Zero-point energy of ¹²¹Sb¹³⁰Te from local energies

The ²Π state of ¹²¹Sb¹³⁰Te, not rotating and with electron spin ignored, is modelled in cm⁻¹ on the whole line by

H = −0.6057 d²/dx² + V, V = 24920y² + 1200y³ + 500y⁴, y = 1 − e⁻ˣ < 1.

Here x = 1.5(r − 2.574) for a bond length r in Å, and the reduced mass 62.622 u gives the kinetic coefficient K = 0.6057. V was fitted to CCSD(T)/def2-TZVPP energies from 2.34 to 2.86 Å (rms error 5 cm⁻¹ about its unrounded minimum) and made to keep a single well outside that range; the rounded numbers define H.

Enclose the lowest eigenvalue E₀, and test the spectroscopic formulas for ¹²¹Sb¹³⁰Te against it. All claims are about this model, not about experiment.

Bounds, including any figure marked "at least", are rounded outwards (lower ones down, upper ones up). Slacks and percentages come from the printed numbers.

Expanding, V = 24920(x² − 0.9518x³ + 0.5312x⁴ + …). Perturbation theory then gives levels Y₀₀ + ωₑ(v + ½) − ωₑxₑ(v + ½)², with ωₑ = 2√(0.6057·24920) = 245.7156405, ωₑxₑ = 0.5463537 and Dunham's constant Y₀₀ = 0.0006042.

A Morse curve D(y − η)² has levels (2v + 1)√(KD)(1 − η) − K(v + ½)². With D = 24205.3 and η = −0.000132, V minus that curve is about −0.0004218 − 6.39y + 714.7y² + 1200y³ + 500y⁴, which is at least −0.015 (lowest at y = 0.004). So

E₀ ≥ √(0.6057·24205.3)·1.000132 − 0.6057/4 − 0.015 ≥ 120.93.

For A = d/dx + W(y), H = K A†A + U with U = V − KW² + K(1 − y)dW/dy, so E₀ ≥ min U. A linear W repeats the Morse comparison. A term wy² in W would cancel the 1200y³ at w ≈ 4.88, and keeps U bounded below for |w| < √(500/0.6057) = 28.7. Take

W = −0.47593 + 202.833y + 4.88y²,
U ≈ 122.71875 − 0.002653y − 2.339y² + 0.9259y³ + 485.6y⁴.

U has minima 122.71596 at y = −0.050 and 122.71591 at y = 0.049, so E₀ ≥ 122.7159. That removes 99.7% of the Morse bound's slack. It is still 0.0059 under the best upper bound below, 122.7218255. In an uncertified grid solution the discarded K⟨A†A⟩ accounts for under 10⁻⁵ cm⁻¹, and the rest is the mean of U above the bound.

From above, take φ = exp(−202.44x − 202.9e⁻ˣ). Integrating by parts, 405.8⟨yⁿ⁺¹⟩ = (0.92 − n)⟨yⁿ⟩ + n⟨yⁿ⁻¹⟩, so ⟨y⟩ = 0.002267, ⟨y²⟩ = 0.0024638212, ⟨y³⟩ = 4.616×10⁻⁶ and ⟨y⁴⟩ = 1.819×10⁻⁵. The kinetic energy is 0.6057·202.44/2, and

E₀ ≤ ⟨H⟩ ≈ 61.308954 + 61.398423 + 0.005540 + 0.009095, at most 122.72202.

The local energy Hφ/φ ≈ 122.768 − 9.832y − 15.71y² + 1200y³ + 500y⁴ has variance σ² = 0.13361. Also V ≥ 24200y² − 0.1, which puts E₁ above 361.7. Temple's inequality, E₀ ≥ ⟨H⟩ − σ²/(E₁ − ⟨H⟩), then lowers ⟨H⟩ by 0.13361/(361.7 − 122.72202) ≈ 0.000559, to E₀ ≥ 122.72145.

Now multiply φ by a polynomial F(y). Any positive ψ gives Barta's bound E₀ ≥ min Hψ/ψ, which is the factorization with W = −ψ′/ψ; a linear program chooses F for it. Temple's bound uses the F of lowest energy (Ritz's). Each slack is the distance below 122.7218255, relative to the anharmonic shift |E₀ − ωₑ/2| = 0.136.

degree ≤ | Barta | slack | Temple | slack | Ritz (upper) | time
0 | −1660.20 | 1310000% | 122.72145 | 0.28% | 122.72202 | 300 ms
2 | −38.16 | 118000% | 122.72147 | 0.26% | 122.72200 | 400 ms
4 | 122.695 | 20% | 122.7218253 | 0.00015% | 122.7218255 | 400 ms
6 | 122.72131 | 0.38% | 122.7218254 | 7.4×10⁻⁵% | 122.7218255 | 1.2 s
8 | 122.7218224 | 0.0023% | 122.7218254 | 7.4×10⁻⁵% | 122.7218255 | 2.4 s

Barta's certificate for degree ≤ 6 is F = 1 + 0.015975y + 0.03946y² − 1.5986y³ − 1.728y⁴ − 1.269y⁵ + 3.8y⁶. Its local energy dips to 122.721319 at y = −0.095, 122.721323 at y = −0.007, 122.721319 at y = 0.077, 159 at y = 0.838 and 1790 at y = 0.986, while φ has an rms width of 0.050 in y. Sturm's theorem shows that neither F nor (H − 122.72131)(Fφ)/φ has a root with y ≤ 1.

Barta's bound passes Temple's for φ alone at degree 8. For ¹²¹Sb¹³⁰Te the best enclosure is 122.7218254 ≤ E₀ ≤ 122.7218255 cm⁻¹. Hence ωₑ/2 = 122.858 is too high by at least 0.13, ωₑ/2 − ωₑxₑ/4 = 122.721232 is too low by at least 0.00059 and ωₑ/2 − ωₑxₑ/4 + Y₀₀ = 122.7218360 is too high by at least 1.0×10⁻⁵.

Gaps and ratios use the printed bounds unless stated. Intermediate decimals and uncertified values are each rounded from full precision, but the tested formulas use the printed constants. The final lower bound is the table's at degree 6, and the worked certificates are lower rungs.